How much charge puts PO²²⁺'s 1sσ level at −175.78125?

An electron in ℝ³ has H = −½Δ − λ(15/r_A + 8/r_B) in atomic units, with A and B fixed 0.08 apart. 1sσ is the lowest level with axial angular momentum 0. We enclose the coupling λ at which its energy is −175.78125.

Bounds are rounded outwards (lower ones down, upper ones up), and the denominator ⟨P·WP⟩ is rounded down. Gaps come from the printed bounds.

Put ξ = (r_A+r_B)/0.08, η = (r_B−r_A)/0.08 and ψ = e^(−0.75ξ)P(ξ,η). Times 2r_Ar_B, the equation becomes LP = λWP, with W = 1.84ξ + 0.56η ≥ 1.28 and
LP = −(ξ²−1)(P_ξξ − 1.5P_ξ) − 2ξ(P_ξ − 0.75P) − (1−η²)(P_ηη − 0.5625P) + 2ηP_η.
L is symmetric for the weight e^(−1.5ξ), under which ξ and η are independent, with ⟨ξ⟩ = 5/3, ⟨ξ²⟩ = 29/9, ⟨ξ³⟩ = 67/9, ⟨ξ⁴⟩ = 563/27, ⟨η²⟩ = 1/3, ⟨η⁴⟩ = 1/5, ⟨η⁶⟩ = 1/7 and ⟨η⁸⟩ = 1/9.

λ is the lowest eigenvalue of this problem, and Temple's bound needs a floor ρ under the second. The values of 1/λ are the eigenvalues of the attraction relative to −½Δ + 175.78125. For one charge Z they are (4/75)Z times 1 (once), 1/2, 1/3, …, from hydrogen's levels at m = 0. By Weyl's inequality, the sum's second is at most A's second plus B's first. So 1/λ₂ ≤ (4/5)(1/2) + (32/75)(1), and ρ = 75/62 will do. Adding the two top ones already gives λ ≥ 75/92.

L acts as
L(1) = 0.5625 + 1.5ξ − 0.5625η²,
L(η) = 2.5625η + 1.5ξη − 0.5625η³,
L(η²) = −2 + 6.5625η² + 1.5ξη² − 0.5625η⁴,
L(ξ) = −1.5 − 1.4375ξ + 3ξ² − 0.5625ξη²,
so P = 24 + ξ + 7η + 3η² has LP = 6 + 34.5625ξ + 17.9375η + 3ξ² + 10.5ξη + 6.1875η² + 3.9375ξη² − 3.9375η³ − 1.6875η⁴ and WP = 44.16ξ + 13.44η + 1.84ξ² + 13.44ξη + 3.92η² + 5.52ξη² + 1.68η³.
Then ⟨P·LP⟩/⟨P·WP⟩ ≈ 2160.578/2351.130, the mean, is between 0.91895 and 0.91896, so λ ≤ 0.91896. The residual f = LP − 0.92WP is
6 − 6.0647ξ + 5.5727η + 1.3072ξ² − 1.8648ξη + 2.5811η² − 1.1409ξη² − 5.4831η³ − 1.6875η⁴.
Averaged over η, f² is about 45.103 − 87.148ξ + 59.866ξ² − 16.850ξ³ + 1.7088ξ⁴, and its exact coefficients give ⟨f²⟩ ≤ 2.96. The variance is at most ⟨f²/W⟩/⟨P·WP⟩, and W ≥ 1.28 puts that under 2.96/(1.28×2351.130) ≤ 0.000984. Temple's bound, mean − variance/(ρ − mean), is λ ≥ 0.91895 − 0.000984/(75/62 − 0.91896) ≥ 0.9155.

Goerisch's device recovers what W ≥ 1.28 wastes: for any polynomial w, ⟨f²/W⟩ ≤ 2⟨fw⟩ − ⟨Ww²⟩ + ⟨(f−Ww)²⟩/1.28. From 2.32 at w = 0, the best w of degrees (0,1) in ξ and η gives 1.96 (λ ≥ 0.91608), (1,2) gives 1.59 (λ ≥ 0.91662), (1,4) gives 1.33 (λ ≥ 0.91700), (2,6) gives 0.880 (λ ≥ 0.91766) and (4,8) gives 0.739 (λ ≥ 0.91786).

At w = 0, dropping any term but the 24 from 24 + ξ + 7η + 3η² leaves [0.844, 0.935] without 7η, [0.882, 0.922] without 3η² and [0.904, 0.920] without ξ.

Lehmann's method maximizes Temple's bound over all P of given degrees in ξ and η, still with ρ = 75/62. The small w has the same degrees as P, and the large w, which the gap refers to, one more in ξ and two more in η. Each row raises whichever degree turns out to help more.
degrees | λ ≥ (small w) | λ ≥ (large w) | λ ≤ | gap/λ | time
(0,0) | 0.814 | 0.875 | 0.938 | 6.9% | 1 ms
(0,1) | 0.875 | 0.898 | 0.923 | 2.7% | 2 ms
(0,2) | 0.9079 | 0.9137 | 0.9200 | 0.69% | 3 ms
(1,2) | 0.9168 | 0.9178 | 0.9189 | 0.12% | 7 ms
(2,2) | 0.91779 | 0.91829 | 0.91881 | 0.057% | 20 ms
(2,3) | 0.91854 | 0.91865 | 0.91878 | 0.014% | 30 ms
(3,3) | 0.918702 | 0.918735 | 0.918774 | 0.0042% | 40 ms
(4,3) | 0.918735 | 0.918753 | 0.918773 | 0.0022% | 70 ms
(4,4) | 0.9187606 | 0.9187656 | 0.9187724 | 0.00074% | 0.1 s

By scaling, charges 15 and 8 at the distance 0.08λ have the energy (−175.78125)/λ². By the virial theorem, distance times energy falls as they part, so PO²²⁺ at 0.08 has 1sσ below (−175.78125)/0.918773 ≤ −191.3.